Spectral gap of a quantum graph with 14 vertices and 17 wires

The wires are AB, AJ, BH, CK, EF of length 1; BC, CE, DL, EG, FH, GI, GM, IJ, IN of length 2; AD, DF, HJ of length 4. The Hamiltonian is −d²/dx², with ψ continuous and outgoing slopes that add up to zero at each vertex, so λ₁ = 0. Bound the gap λ₂. Does an extra wire raise it or lower it?

Bounds are rounded outwards (lower ones down, upper ones up). Percentages and ratios come from the printed bounds.

Cutting CK, DL, GM or IN disconnects the graph, so rearrangement compares it only with an interval of the same length 35 (Nicaise): λ₂ ≥ π²/1225 ≥ 0.00805.

From above, take ψ linear on each wire, with A = 1, B = 0, C = −1, D = 8, E = −1, F = 1, G = −5, H = 0, I = −5, J = −1, K = −1, L = 10, M = −6, N = −6.

wire | ℓ | ∫ψ′² | ∫ψ | ∫ψ²
AB | 1 | 1 | 1/2 | 1/3
AD | 4 | 49/4 | 18 | 292/3
AJ | 1 | 4 | 0 | 1/3
BC | 2 | 1/2 | −1 | 2/3
BH | 1 | 0 | 0 | 0
CE | 2 | 0 | −2 | 2
CK | 1 | 0 | −1 | 1
DF | 4 | 49/4 | 18 | 292/3
DL | 2 | 2 | 18 | 488/3
EF | 1 | 4 | 0 | 1/3
EG | 2 | 8 | −6 | 62/3
FH | 2 | 1/2 | 1 | 2/3
GI | 2 | 0 | −10 | 50
GM | 2 | 1/2 | −11 | 182/3
HJ | 4 | 1/4 | −2 | 4/3
IJ | 2 | 8 | −6 | 62/3
IN | 2 | 1/2 | −11 | 182/3
all | 35 | 215/4 | 11/2 | 1730/3

With its mean removed, λ₂ ≤ (215/4)/(1730/3 − (11/2)²/35) = 22575/241837 ≤ 0.09335.

On all such functions, ∫ψ′² − 0.09∫ψ² has the diagonal (2.07, 2.38, 1.85, 0.7, 1.85, 1.54, 1.32, 1.54, 1.32, 1.54, 0.97, 0.44, 0.44, 0.44) and the off-diagonals −1.015 for ℓ = 1, −0.53 for ℓ = 2 and −0.31 for ℓ = 4. Of its pivots 2.07, 1.88, 1.70, 0.640, 1.68, 0.771, 1.02, 0.332, 0.976, −1.73, 0.661, 0.143, 0.140, 0.032, one is negative, so these functions' gap exceeds 0.09. The rest of a general ψ vanishes at the vertices, adds its energy without a cross term, and costs at least π²/16. By Cauchy–Schwarz, 1/λ₂ ≤ 1/0.09 + 16/π², so λ₂ ≥ 0.07854. Dividing the wires into equal elements, the same two arguments give:

length | nodes | lower | upper | width/upper | time
1 | 32 | 0.08724 | 0.08803 | 0.90% | 2 ms
1/2 | 67 | 0.08735 | 0.08755 | 0.23% | 4 ms
1/4 | 137 | 0.087380 | 0.087429 | 0.056% | 10 ms
1/8 | 277 | 0.087386 | 0.087400 | 0.016% | 60 ms

On a wire of length ℓ, a solution of energy k² is fixed by its end values, which allows an exact count. The number of levels below k² is Σ⌊kℓ/π⌋ plus the number of negative Gaussian pivots of the vertex matrix with diagonal Σ cot kℓ and off-diagonals −1/sin kℓ.

Here every kℓ is below π, so only the pivots count.

k | pivots, A to N | count
0.29561 | 6.98, 6.37, 5.76, 2.09, 5.70, 2.53, 3.44, 0.991, 3.25, −7.77, 2.10, 0.468, 0.444, 0.00021 | 1
0.29562 | 6.98, 6.37, 5.76, 2.09, 5.70, 2.53, 3.44, 0.991, 3.25, −7.78, 2.10, 0.468, 0.444, −0.00012 | 2

The count alone gives 0.0873852 ≤ λ₂ ≤ 0.0873912, and its lower bound is 11 times the first one. The elements' best lower bound is sharper, so in all 0.087386 ≤ λ₂ ≤ 0.0873912.

An extra wire adds both a connection and some length. The same count is repeated for four of the 91 pairs of vertices, starting where the trial ψ differs most.

added | ℓ | trial ψ at its vertices | new λ₂ ≥ | new λ₂ ≤ | change of midpoint
LM | 1 | 10, −6 | 0.13779 | 0.13780 | +58%
LM | 3 | 10, −6 | 0.11004 | 0.11005 | +26%
LM | 8 | 10, −6 | 0.061300 | 0.061301 | −30%
FM | 1 | 1, −6 | 0.098892 | 0.098893 | +13%
FM | 3 | 1, −6 | 0.094730 | 0.094731 | +8.4%
FM | 8 | 1, −6 | 0.073257 | 0.073258 | −16%
GJ | 1 | −5, −1 | 0.090358 | 0.090359 | +3.4%
GJ | 3 | −5, −1 | 0.085832 | 0.085833 | −1.8%
GJ | 8 | −5, −1 | 0.072968 | 0.072969 | −17%
HK | 1 | 0, −1 | 0.087627 | 0.087628 | +0.27%
HK | 3 | 0, −1 | 0.087434 | 0.087435 | +0.05%
HK | 8 | 0, −1 | 0.080957 | 0.080958 | −7.4%

Among these, the largest rise is 58%, for LM of length 1, and the largest fall is 30%, for LM of length 8.